A Delsarte–Yudin test of an eigenspace embedding of the point graph of a generalized hexagon of order (2, 2) as a ground state of 1/r⁴ on S¹³

N = 63 classical particles lie on the unit sphere in ℝ¹⁴, and r is the chord between two. The energy E sums 1/r⁴ over all 1953 pairs, and E₀ is its minimum. The candidate is the vertices of the point graph of a generalized hexagon of order (2, 2), which is distance-regular with intersection array {6, 4, 4; 1, 1, 3}, projected on the eigenspace −3 of its adjacency matrix and normalized.

Bounds are rounded outwards (lower ones down, upper ones up). Unlike other decimals, differences from a bound (also as percentages) use its printed value.

A vertex has 6, 24, 32 others at graph distances 1, 2, 3. The eigenvalue equation for the inner products t_i at distance i reads 6t₁ = −3, 1 + t₁ + 4t₂ = −3t₁, t₁ + t₂ + 4t₃ = −3t₂, so they are −1/2, 1/4, −1/8. Their squares sum to 9/2 over all vertices, which confirms the dimension 63/(9/2) = 14.

With t = x·y = 1 − r²/2, a pair has f(t) = 1/(2 − 2t)². The zonal polynomials of S¹³ are P₁ = t, P₂ = (14t² − 1)/13, P₃ = (16t³ − 3t)/13, P₄ = (96t⁴ − 32t² + 1)/65, P₅ = (24t⁵ − 12t³ + t)/13, … Decimals are calculated from unrounded values, and then rounded.
t | partners n | f | P₂ | P₃ | P₄ | P₅
−1/2 | 6 | 1/9 | 5/26 | −1/26 | −1/65 | 1/52
−1/8 | 32 | 16/81 | −25/416 | 11/416 | 67/8320 | −419/53248
1/4 | 24 | 4/9 | −1/104 | −1/26 | −1/104 | 11/1664
So E/N = ½ Σ n f = 715/81. The candidate's structure factors S_k = 1 + Σ n P_k are S₁ = 0, S₂ = 0, S₃ = 9/13, S₄ = 243/260, S₅ = 1701/1664, so it's a 2-design. Any configuration's S_k are sums of squares, and for h = Σ c_k P_k,
2E/N = 63c₀ − h(1) + Σ n (f − h) + Σ_(k≥1) c_k S_k.
A bound needs h ≤ f and c₁, c₂, … ≥ 0.

Interpolating f at its own −1/2, −1/2, −1/8, −1/8, 1/4, 1/4 gives Newton coefficients 1/9, 4/27, 160/729, 1792/6561, 10240/19683, 53248/59049, and h = 44407/137781 + (133048/177147) P₁ + 1.1358 P₂ + (24908/19683) P₃ + (170560/177147) P₄ + (86528/177147) P₅. It proves E₀/N ≥ 7.689, and misses the candidate by (c₃S₃ + c₄S₄ + c₅S₅)/2 ≈ 1.14.

In an ideal 3-design, the 62 partners would have Σt = −1, Σt² = 7/2, Σt³ = −1. Gauss quadrature puts them at the roots of 96t² + 26t − 5, that is at −0.4008, 0.13, with weights 17.07, 44.93. Let h touch f nearby. The divided differences of f at −2/5, −2/5, 1/7, 1/7 are
order 0: 25/196, 25/196, 49/144, 49/144
order 1: 125/686, 395/1008, 343/432
order 2: 2725/7056, 20/27
order 3: 1975/3024
Newton's products expand as
t + 2/5 = 2/5 + P₁
(t + 2/5)² = 81/350 + (4/5) P₁ + (13/14) P₂
(t + 2/5)²(t − 1/7) = 59/2450 + (653/2800) P₁ + (299/490) P₂ + (13/16) P₃
So h = 22637/74088 + 0.64349 P₁ + (56095/74088) P₂ + (25675/48384) P₃. The slack f − h = (25/3024)(t + 2/5)²(t − 1/7)²(100 − 79t)/(1 − t)² is nonnegative on [−1, 1). Hence E₀/N ≥ (63c₀ − h(1))/2 = (63 × 22637/74088 − 5261/2352)/2, and
8.506 ≤ E₀/N ≤ 8.828.

These bounds differ by 0.322, which is 21% of the 1.51 saved over random positions. Of the slack, 2.0% comes from t = −1/2, 19.4% from t = −1/8, 21.4% from t = 1/4 and 57.2% from S₃. The candidate is not a ground state: numerical descent reaches a verified E/N ≤ 8.528, which is below the candidate's E/N by 0.299, or 93% of the gap. So 8.506 ≤ E₀/N ≤ 8.528.

Lower degrees give 7.5 (degree 1, contacts at −0.016) and 8.07 (degree 2, contacts at −1, 0.041).